A Delsarte–Yudin test of the axes through an extended cyclic code of length 9 and dimension 5 over GF(3) as a ground state of 1/r² on ℝP¹⁷

N = 243 undirected axes in ℝ¹⁸ act as classical particles. Two at an angle θ have the distance r = sin θ. The energy E sums 1/r² over all 29403 pairs, and E₀ is its minimum. The candidate is the axes through the sequences of length 8 over GF(3) that obey the linear recurrence with characteristic polynomial z⁵ + z⁴ + z³ + 2z² + 1, each followed by its sum, with each symbol replaced by a vertex of an equilateral triangle centred at 0 and the whole vector normalized.

Bounds are rounded outwards (lower ones down, upper ones up). Unlike other decimals, differences from a bound (also as percentages) use its printed value.

Words that differ in w places have the inner product 1 − (1/6)w. The code is linear, and listing it gives each word's partners as 36 at w = 4, 72 at w = 5, 24 at w = 6, 72 at w = 7, 36 at w = 8, 2 at w = 9. For axes these inner products are squared.

With t = cos²θ, a pair has f(t) = 1/(1 − t). The zonal polynomials of ℝP¹⁷ are P₁ = (18t − 1)/17, P₂ = (440t² − 120t + 3)/323, P₃ = (4576t³ − 2640t² + 330t − 5)/2261, … Decimals are calculated from unrounded values, and then rounded.
t | partners n | f | P₁ | P₂ | P₃
0 | 24 | 1 | −1/17 | 3/323 | −5/2261
1/36 | 144 | 36/35 | −1/34 | 1/52326 | 232/235467
1/9 | 72 | 9/8 | 1/17 | −397/26163 | 3901/1648269
1/4 | 2 | 4/3 | 7/34 | 1/646 | −16/2261
So E/N = ½ Σ n f = 26857/210. The candidate's structure factors S_k = 1 + Σ n P_k are S₁ = 0, S₂ = 44/323, S₃ = 4471/3591, so it's a 1-design. Any configuration's S_k are sums of squares, and for h = Σ c_k P_k,
2E/N = 243c₀ − h(1) + Σ n (f − h) + Σ_(k≥1) c_k S_k.
A bound needs h ≤ f and c₁, c₂, … ≥ 0.

Interpolating f at its own 0, 1/36, 1/36, 1/9, 1/9, 1/4, 1/4 gives Newton coefficients 1, 36/35, 1296/1225, 1458/1225, 6561/4900, 2187/1225, 2916/1225, and h = 1.0666455 + 1.3313575 P₁ + 1.5680444 P₂ + 1.6557089 P₃ + 1.3861201 P₄ + (124821/163072) P₅ + (50301/250880) P₆. It proves E₀/N ≥ 125.610, and misses the candidate by (c₂S₂ + c₃S₃ + c₄S₄ + c₅S₅ + c₆S₆)/2 ≈ 2.28.

In an ideal 2-design, the 242 partners would have Σt = 25/2, Σt² = 41/40. Radau quadrature puts them at 0 and the root of 500t − 41, that is at 0, 0.082, with weights 89.56, 152.44. Let h touch f nearby. The divided differences of f at 0, 1/10, 1/10 are
order 0: 1, 10/9, 10/9
order 1: 10/9, 100/81
order 2: 100/81
Newton's products expand as
t = 1/18 + (17/18) P₁
t(t − 1/10) = 1/360 + (323/1980) P₁ + (323/440) P₂
So h = 1553/1458 + (10030/8019) P₁ + (1615/1782) P₂. The slack f − h = (100/81)t(t − 1/10)²/(1 − t) is nonnegative on [0, 1). Hence E₀/N ≥ (243c₀ − h(1))/2 = (243 × 1553/1458 − 29/9)/2, and
127.8055 ≤ E₀/N ≤ 127.8905.

These bounds differ by 0.0850, which is 7.2% of the 1.18 saved over random positions. Of the slack, 15.6% comes from t = 1/36, 0.8% from t = 1/9, 10.9% from t = 1/4 and 72.7% from S₂.

Lower degrees give 127.59 (degree 1, contacts at 0.052).